Exactly solvable pieces for the spin-1/2 Heisenberg model on the stacked maple-leaf lattice, J = (1, 1/4, 1/3, −1)

Spins 1/2 sit on the infinite stacked maple-leaf lattice (identical layers directly above each other). Its 3D cell has six sites (A1 to A6), and A4(0,−1,0) is A4 shifted by (0,−1,0) cells. Each cell's 21 bonds form four symmetry classes:
class 1, J₁ = 1: A1–A2, A1–A5, A2–A5, A3–A4, A3–A6, A4–A6 (in a layer, making triangles)
class 2, J₂ = 1/4: A1–A4(0,−1,0), A2–A6, A3–A5(−1,0,0) (in a layer, making dimers)
class 3, J₃ = 1/3: A1–A3(1,0,0), A1–A6(0,−1,0), A2–A3, A2–A4(0,−1,0), A4–A5(−1,0,0), A5–A6 (in a layer, making hexagons)
class 4, J₄ = −1: A1–A1(0,0,1), A2–A2(0,0,1), A3–A3(0,0,1), A4–A4(0,0,1), A5–A5(0,0,1), A6–A6(0,0,1) (between layers, making chains)
H = Σ J Sᵢ·Sⱼ counts each bond once, with ħ = 1. Bound the ground-state energy per site, e.

Decimal bounds are rounded outwards (lower ones down, upper ones up). Gaps and percentages come from the printed numbers.

Let cₖ be the mean of ⟨S·S⟩ over class k. The classes have 1, 1/2, 1 and 1 bonds per site, so e = c₁ + (1/8)c₂ + (1/3)c₃ − c₄. An operator inequality on a small piece, averaged over its symmetry copies, constrains c₁, c₂, c₃ and c₄ in any state. Minimizing e under such constraints gives a lower bound. A piece's sites are numbered as listed, and a sum of spins shares its letter with its quantum number.

Single bonds allow −3/4 ≤ c₁, c₂, c₃, c₄ ≤ 1/4, so e ≥ −43/32, with the optimum c = (−3/4, −3/4, −3/4, 1/4).

Stars.
(a) On the two-arm star {A1, A2, A5}, K = S₂+S₃ and T = S₁+K give S₁·K = (1/2)T(T+1) − (1/2)K(K+1) − 3/8, with minimum −1 at (K, T) = (1, 1/2) (next 0 at (0, 1/2), then 1/2 at (1, 3/2)). Its two bonds of class 1 give 2c₁ ≥ −1, which the last optimum's −3/2 violates.
(b) On the three-arm star {A1, A2, A5, A4(0,−1,0)}, K = S₂+S₃+S₄ and T = S₁+K give S₁·K = (1/2)T(T+1) − (1/2)K(K+1) − 3/8, with minimum −5/4 at (K, T) = (3/2, 1) (next −3/4 at (1/2, 0), then 1/4 at (1/2, 1)). Its bonds 1–2, 1–3 (class 1) and 1–4 (class 2) give 2c₁ + c₂ ≥ −5/4, which the last optimum's −9/4 violates.
(c) The three-arm star {A1, A2, A5, A3(1,0,0)} has the levels of (b). Its bonds 1–2, 1–3 (class 1) and 1–4 (class 3) give 2c₁ + c₃ ≥ −5/4, which the last optimum's −9/4 violates.
By c₄ ≤ 1/4, (a), (b) and (c), e = (−c₄) + (1/24)(2c₁) + (1/8)(2c₁ + c₂) + (1/3)(2c₁ + c₃) ≥ −1/4 − 1/24 − 5/32 − 5/12 = −83/96, now at c = (−1/2, −1/4, −1/4, 1/4).

Simplices.
(d) On the triangle {A1, A5, A3(1,0,0)}, T = S₁+S₂+S₃ gives S₁·S₂ + S₁·S₃ + S₂·S₃ = (1/2)T(T+1) − 9/8, with minimum −3/4 at T = 1/2 (next 3/4 at 3/2). Its bonds 1–2 (class 1), 2–3 (class 2) and 1–3 (class 3) give c₁ + c₂ + c₃ ≥ −3/4, which the last optimum's −1 violates.
(e) The triangle {A1, A2, A5} has the levels of (d). Its three bonds of class 1 give 3c₁ ≥ −3/4, which the last optimum's −3/2 violates.
The new optimum also rests on a piece of an earlier kind.
(f) The two-arm star {A1, A3(1,0,0), A6(0,−1,0)} has the levels of (a). Its two bonds of class 3 give 2c₃ ≥ −1, which the last optimum's −1/2 satisfies.
By c₄ ≤ 1/4, (f), (d) and (e), e = (−c₄) + (5/48)(2c₃) + (1/8)(c₁ + c₂ + c₃) + (7/24)(3c₁) ≥ −1/4 − 5/48 − 3/32 − 7/32 = −2/3, now at c = (−1/4, 0, −1/2, 1/4).

Complete multipartite pieces gain nothing, as c = (−1/4, 0, −1/2, 1/4) still satisfies all 5 inequalities kept for these pieces, which aren't listed here.

Pieces with weighted inner bonds.
(g) On the 5-site piece {A1, A6(0,−1,0), A5, A2, A3(1,0,0)}, K = S₄+S₅, L = S₃+K, M = S₂+L and T = S₁+M give 3S₁·M + S₃·K = (3/2)T(T+1) − (3/2)M(M+1) + (1/2)L(L+1) − (1/2)K(K+1) − 3/2, with minimum −4 at (K, L, M, T) = (1, 1/2, 1, 1/2) and (1, 3/2, 2, 3/2) (next −3 at (0, 1/2, 1, 1/2)). Its bonds 1–3, 1–4, 3–4 (class 1), 3–5 (class 2) and 1–2, 1–5 (class 3), counted with their weights, give 7c₁ + c₂ + 6c₃ ≥ −4, which the last optimum's −19/4 violates.
(h) On the 6-site piece {A1, A3(1,0,0), A2, A5, A4(0,−1,0), A6(0,−1,0)}, K = S₃+S₄, L = S₅+S₆, M = S₂+K+L and T = S₁+M give 2S₁·M + S₅·S₆ + S₃·S₄ = T(T+1) − M(M+1) + (1/2)L(L+1) + (1/2)K(K+1) − 9/4, with minimum −3 at (K, L, M, T) = (0, 0, 1/2, 0), (0, 1, 3/2, 1) and (1, 1, 5/2, 2) (next −2 at (0, 1, 1/2, 0) and (1, 1, 3/2, 1)), up to swapping like groups of sites. Its bonds 1–3, 1–4, 3–4, 5–6 (class 1), 1–5 (class 2) and 1–2, 1–6 (class 3), counted with their weights, give 6c₁ + 2c₂ + 4c₃ ≥ −3, which the last optimum's −7/2 violates.
By c₄ ≤ 1/4, (e), (g) and (h), e = (−c₄) + (13/72)(3c₁) + (1/48)(7c₁ + c₂ + 6c₃) + (5/96)(6c₁ + 2c₂ + 4c₃) ≥ −1/4 − 13/96 − 1/12 − 5/32 = −5/8, now at c = (−1/4, 0, −3/8, 1/4).

Trial states give upper bounds.
Point the spins in a plane, with A1 at 0°, A2 at 120°, A3 at 270°, A4 at 150°, A5 at 240°, A6 at 30°, and turn them by 240°, 240° and 0° per cell along the three axes. Then c₁ = (1/4)cos 120°, c₂ = (1/4)cos 90°, c₃ = (1/4)cos 150° and c₄ = (1/4)cos 0°, so e ≤ −0.4471.
Put A3 and A5 down and A1, A2, A4 and A6 up, reversing with each step along the second axis. Then 4 of 6, 1 of 3, 6 of 6 and 0 of 6 bonds are antiparallel, so c = (−1/12, 1/12, −1/4, 1/4) and e ≤ −13/32 = −0.40625.
On each antiparallel bond of class 1, with i up and j down, now apply exp(−2iθ SˣᵢSʸⱼ), and write s = sin θ, u = cos θ. These gates commute, and a partner of spin S shortens a site's mean spin by u^(2S). Summing 2S over a site's partners gives m = 1 (A1, A2, A4, A6) and 2 (A3, A5). With g = uᵐ⁻¹, a gated bond's ⟨S·S⟩ is multiplied by gᵢgⱼ + s(gᵢ + gⱼ), and any other's by u^(2S) for each partner that its ends don't share:
  c₁ = 1/12 − (1/6)u − (1/6)s − (1/6)su
  c₂ = (1/12)u⁴
  c₃ = −(1/12)u² − (1/6)u³
  c₄ = (1/6)u² + (1/12)u⁴
At s = 0.31, c ≈ (−0.1759, 0.0681, −0.2186, 0.2187) and e ≤ −0.4589.

Each row keeps the pieces above it, except in the last column. Gaps run from the exact fractions above to the −0.4589 of the gated state, relative to its magnitude.
pieces added | inequalities kept for these pieces (the strongest for each left side) | e ≥ | gap | e ≥ from these and single bonds
single bonds | 8 | −1.3438 | 193% | −1.3438
stars | 36 | −0.8646 | 88% | −0.8646
simplices | 2 | −0.6667 | 45% | −0.7188
complete multipartite pieces | 5 | −0.6667 | 45% | −1.1146
pieces with weighted inner bonds | 125 | −0.6250 | 36% | −0.6646
The last column also rests on:
  2c₁ + c₂ + c₃ ≥ −2, from equal weights on the square {A1, A2, A5, A4(0,−1,0)} (opposite corners first)
  2c₁ + 2c₃ ≥ −2, from equal weights on the square {A1, A4(1,0,0), A5, A3(1,0,0)} (opposite corners first)
  4c₁ + c₂ + c₃ ≥ −3/2, from weights 2 (3–4) and 1 (1–3, 1–4, 2–3, 2–4) on the braced square {A5, A4(0,−1,0), A1, A2}
  5c₁ + 2c₃ ≥ −9/4, from weights 2 (1–2, 1–3, 1–4) and 1 (3–4) on the tailed triangle {A1, A3(1,0,0), A2, A5}
  5c₁ + 4c₃ ≥ −11/4, from weights 2 (1–2, 1–3, 1–4, 1–5) and 1 (4–5) on the 5-site piece {A1, A3(1,0,0), A6(0,−1,0), A2, A5}
  for simplices, e = (5/24)(−c₂) + (−c₄) + (1/3)(c₁ + c₂ + c₃) + (2/9)(3c₁) ≥ −5/96 − 1/4 − 1/4 − 1/6 = −23/32
  for complete multipartite pieces, e = (13/24)c₁ + (−c₄) + (1/8)(2c₁ + c₂ + c₃) + (5/48)(2c₁ + 2c₃) ≥ −13/32 − 1/4 − 1/4 − 5/24 = −107/96
  for pieces with weighted inner bonds, e = (−c₄) + (1/8)(4c₁ + c₂ + c₃) + (23/240)(5c₁ + 2c₃) + (1/240)(5c₁ + 4c₃) ≥ −1/4 − 3/16 − 69/320 − 11/960 = −319/480
Of the inequalities kept in all rows together, 155 aren't printed above, as no bound in the table needs them.

So −0.6250 ≤ e ≤ −0.4589. The gated state leaves slack 0.0313 in c₄ ≤ 1/4, 0.2223 in (e), 1.5252 in (g) and 1.2064 in (h). Multiplied by 1, 13/72, 1/48 and 5/96, that is 19%, 24%, 19% and 38% of the gap of 0.1661. With e ≤ −0.4589, single bonds and the lettered inequalities force −0.250 ≤ c₁ ≤ −0.012; c₃ ≥ −0.500; c₄ ≥ 0.083.

Varying J₃ alone also uses:
  5c₁ + 2c₂ ≥ −9/4, from weights 2 (1–2, 1–3, 1–4) and 1 (3–4) on the tailed triangle {A1, A4(0,−1,0), A2, A5}
  5c₁ + 4c₃ ≥ −11/4, as above
The bound is then a broken line:
J₃ | optimal c | e ≥
0 to 1/8 | (−1/4, −1/2, 0, 1/4) | −9/16
1/8 to 1/4 | (−1/4, −1/4, −1/4, 1/4) | −17/32 − (1/4)J₃
1/4 to 17/20 | (−1/4, 0, −3/8, 1/4) | −1/2 − (3/8)J₃
17/20 to 2 | (−3/20, 1/20, −1/2, 1/4) | −63/160 − (1/2)J₃